Densest packings on the double hcp lattice that avoid given separations

The infinite double hcp lattice has sites (0,0,0), (0,0,2) of type A and (0,1,−1), (1,0,1) of type B, repeated with periods (1,1,0), (−1,2,0) and (0,0,4), with metric R² = x² + xy + y² + 2z². Each site has an occupation n = 0 or 1. Pairs fall into symmetry classes, and no two particles may form a pair of an excluded class.

class | R² | example | pairs per site
1 | 3 | (0,0,0) to (1,0,1), A–B | 3
1′ | 3 | (0,0,0) to (1,1,0), A–A | 3/2
1″ | 3 | (1,0,1) to (0,2,1), B–B | 3/2
2 | 6 | (0,0,0) to (0,2,1), A–B | 3
3 | 8 | (0,0,0) to (0,0,2), A–A | 1/2
4 | 9 | (0,0,0) to (2,1,1), A–B | 6
4′ | 9 | (0,0,0) to (3,0,0), A–A | 3/2
4″ | 9 | (0,1,−1) to (1,0,1), B–B, Δz = ±2 | 3/2

Bound the greatest density θ of this hard-core gas, over all configurations, when the excluded classes are {1, 1′, 1″, 2, 3}, {1, 1′, 1″, 2, 3, 4}, {1, 1′, 1″, 2, 3, 4, 4′} or {1, 1′, 1″, 2, 3, 4, 4′, 4″}.

An inequality that holds in every state of a small cluster can be averaged over all the cluster's symmetry images. That makes it a linear constraint on θ = ⟨n⟩ in any configuration, periodic or not. Below, a, b, c, … are the values on a cluster's sites, in order, and brackets give the classes of their pairs. In terms of the densities on each type of site, θ = (θ_A + θ_B)/2.

Excluding {1, 1′, 1″, 2, 3}.
On the pair a (0,0,0), b (1,1,0) [types AA; excluded], ⟨(1−a)(1−b)⟩ = 1 − 2θ_A ≥ 0. Hence θ ≤ 3/4.
On (1,0,1), (0,2,1) [types BB; excluded], ⟨(1−a)(1−b)⟩ = 1 − 2θ_B ≥ 0. With the constraints so far, θ ≤ 1/2.
On the regular octahedron a (0,0,0), b (1,1,0), c (−1,2,0), d (1,0,1), e (−1,1,1), f (0,2,1) [types AAABBB; all pairs excluded], only one particle fits, so 1 − 3θ_A − 3θ_B ≥ 0. With the constraints so far, θ ≤ 1/6.
With particles only where 2y + 3z ≡ 1 mod 6 (12-site cell, space group Cmcm), θ = 1/6 is attained.

Excluding {1, 1′, 1″, 2, 3, 4}. The bound θ ≤ 1/6 still holds.
With the same packing, θ = 1/6 is attained.

Excluding {1, 1′, 1″, 2, 3, 4, 4′}. The bound θ ≤ 1/6 still holds.
With the same packing, θ = 1/6 is attained.

Excluding {1, 1′, 1″, 2, 3, 4, 4′, 4″}.
On a (0,1,−1), b (0,0,0), c (1,1,0), d (−1,2,0), e (0,3,0), f (1,0,1), g (−1,1,1), k (0,2,1) [types BAAAABBB; all pairs excluded], only one particle fits, so 1 − 4θ_A − 4θ_B ≥ 0. With the constraints so far, θ ≤ 1/8.
With particles only at (1,0,1), (1,2,3), with periods (2,2,0), (−2,4,0), (0,0,4) (16-site cell, space group P6₃/mmc), θ = 1/8 is attained.

excluded classes | sites in the largest cluster that the bound uses | upper bound | packing's density | gap relative to that density
{1, 1′, 1″, 2, 3} | 6 | 1/6 | 1/6 | 0
{1, 1′, 1″, 2, 3, 4} | 6 | 1/6 | 1/6 | 0
{1, 1′, 1″, 2, 3, 4, 4′} | 6 | 1/6 | 1/6 | 0
{1, 1′, 1″, 2, 3, 4, 4′, 4″} | 8 | 1/8 | 1/8 | 0